Ground-state bootstrap of three planar rotors with antiferromagnetic coupling

The angles φⱼ have period 2π, and nⱼ = −i ∂/∂φⱼ has no cut-off. H = 2n₁² + n₂² + n₃² + V, with
  V = cos(φ₁ − φ₃) + cos(φ₂ − φ₃) − 2 cos 3φ₁ − 2 cos 3φ₂ − 2 cos 3φ₃.
Bound the ground energy E₀ on both sides.

Bounds are rounded outwards (lower ones down, upper ones up). Gaps and growth factors come from the printed numbers.

The ground state is invariant under (φ₁, φ₂, φ₃) → (−φ₁, −φ₂, −φ₃). For an angle θ, write i[H, θ] = 2κm with [θ, m] = i, and V′ = i[m, V]. The stationarity of m sin tθ is the recursion 2κt⟨m cos tθ m⟩ = ⟨V′ sin tθ⟩ − ½κt³⟨cos tθ⟩. For instance, at t = 1:
  θ = 3φ₁: κ = 18, m = (1/3)n₁, V′ = (−sin(φ₁ − φ₃) + 6 sin 3φ₁)/3
    ⟨m cos θ m⟩ = (6 − 54⟨cos 3φ₁⟩ − ⟨cos(2φ₁ + φ₃)⟩ + ⟨cos(4φ₁ − φ₃)⟩ − 6⟨cos 6φ₁⟩)/216
  θ = φ₁ − φ₃: κ = 3, m = (2n₁ − n₃)/3, V′ = (−3 sin(φ₁ − φ₃) − sin(φ₂ − φ₃) + 12 sin 3φ₁ − 6 sin 3φ₃)/3
    ⟨m cos θ m⟩ = (−3 − 9⟨cos(φ₁ − φ₃)⟩ − ⟨cos(φ₁ − φ₂)⟩ + 12⟨cos(2φ₁ + φ₃)⟩ + 6⟨cos(φ₁ + 2φ₃)⟩ + 3⟨cos(2φ₁ − 2φ₃)⟩ + ⟨cos(φ₁ + φ₂ − 2φ₃)⟩ − 12⟨cos(4φ₁ − φ₃)⟩ − 6⟨cos(φ₁ − 4φ₃)⟩)/36
  θ = 3φ₂: κ = 9, m = (1/3)n₂, V′ = (−sin(φ₂ − φ₃) + 6 sin 3φ₂)/3
    ⟨m cos θ m⟩ = (6 − 27⟨cos 3φ₂⟩ − ⟨cos(2φ₂ + φ₃)⟩ + ⟨cos(4φ₂ − φ₃)⟩ − 6⟨cos 6φ₂⟩)/108

For a real periodic F, H is the local energy ε = (H exp F)/exp F plus a positive form in the operators ∂ⱼ − ∂ⱼF. Take
  F = −0.19 cos(φ₁ − φ₃) − 0.2 cos(φ₂ − φ₃) + 0.11 cos 3φ₁ + 0.18 cos 3φ₂ + 0.19 cos 3φ₃
  ∂₁F = 0.19 sin(φ₁ − φ₃) − 0.33 sin 3φ₁
  ∂₂F = 0.2 sin(φ₂ − φ₃) − 0.54 sin 3φ₂
  ∂₃F = −0.19 sin(φ₁ − φ₃) − 0.2 sin(φ₂ − φ₃) − 0.57 sin 3φ₃
  ε = −0.5113 + 0.43 cos(φ₁ − φ₃) − 0.038 cos(φ₁ − φ₂) + 0.6 cos(φ₂ − φ₃) − 0.02 cos 3φ₁ + 0.1254 cos(2φ₁ + φ₃) + 0.1083 cos(φ₁ + 2φ₃) − 0.38 cos 3φ₂ + 0.108 cos(2φ₂ + φ₃) + 0.114 cos(φ₂ + 2φ₃) − 0.29 cos 3φ₃ + 0.05415 cos(2φ₁ − 2φ₃) + 0.038 cos(φ₁ + φ₂ − 2φ₃) + 0.04 cos(2φ₂ − 2φ₃) − 0.1254 cos(4φ₁ − φ₃) − 0.1083 cos(φ₁ − 4φ₃) − 0.108 cos(4φ₂ − φ₃) − 0.114 cos(φ₂ − 4φ₃) + 0.1089 cos 6φ₁ + 0.1458 cos 6φ₂ + 0.16245 cos 6φ₃
A sum of squares proves ε ≥ −1.93, so E₀ ≥ −1.93.

At level L, an operator O combines products of up to L of V's exponentials, and of up to L − 1 with one nⱼ. Every state has ⟨O†O⟩ ≥ 0, and the ground state is stationary and has ⟨O†[H, O]⟩ ≥ 0 too. The least and greatest ⟨H⟩ that they allow bound E₀, by exactly checked semidefinite duals. The gap is from the lower bound to the best trial energy, relative to the energy gained from V, −E₀ ≈ 0.952.

L | operators | lower, from ⟨O†O⟩ alone | lower | upper | gap | seconds
1 | 14 | −2.211 | −1.373 | none | 0.44 | 0.1
2 | 94 | −0.999 | −0.9601 | 5.105 | 0.0081 | 69

Trial states give E₀ ≤ −0.626 (a product state) and E₀ ≤ −0.9524 (all |nⱼ| ≤ 9). With constraints left out at level 2:

restriction | lower | distance from the best trial energy grows by
⟨O†[H, O]⟩ ≥ 0 only at level 1, stationarity kept | −0.977 | ×3.2
no new operator uses 3φ₂ | −1.006 | ×7.0
no new operator uses 3φ₃ | −1.009 | ×7.4

The constraints bound other means too. The last two columns are uncertified.

mean of | certified at level 2, with ⟨H⟩ ≤ the trial energy | an optimum of ⟨O†O⟩ ≥ 0 at level 1 | product state
cos(φ₁ − φ₃) | [−0.373, −0.285] | −0.62 | −0.19
cos(φ₂ − φ₃) | [−0.494, −0.394] | −0.71 | −0.30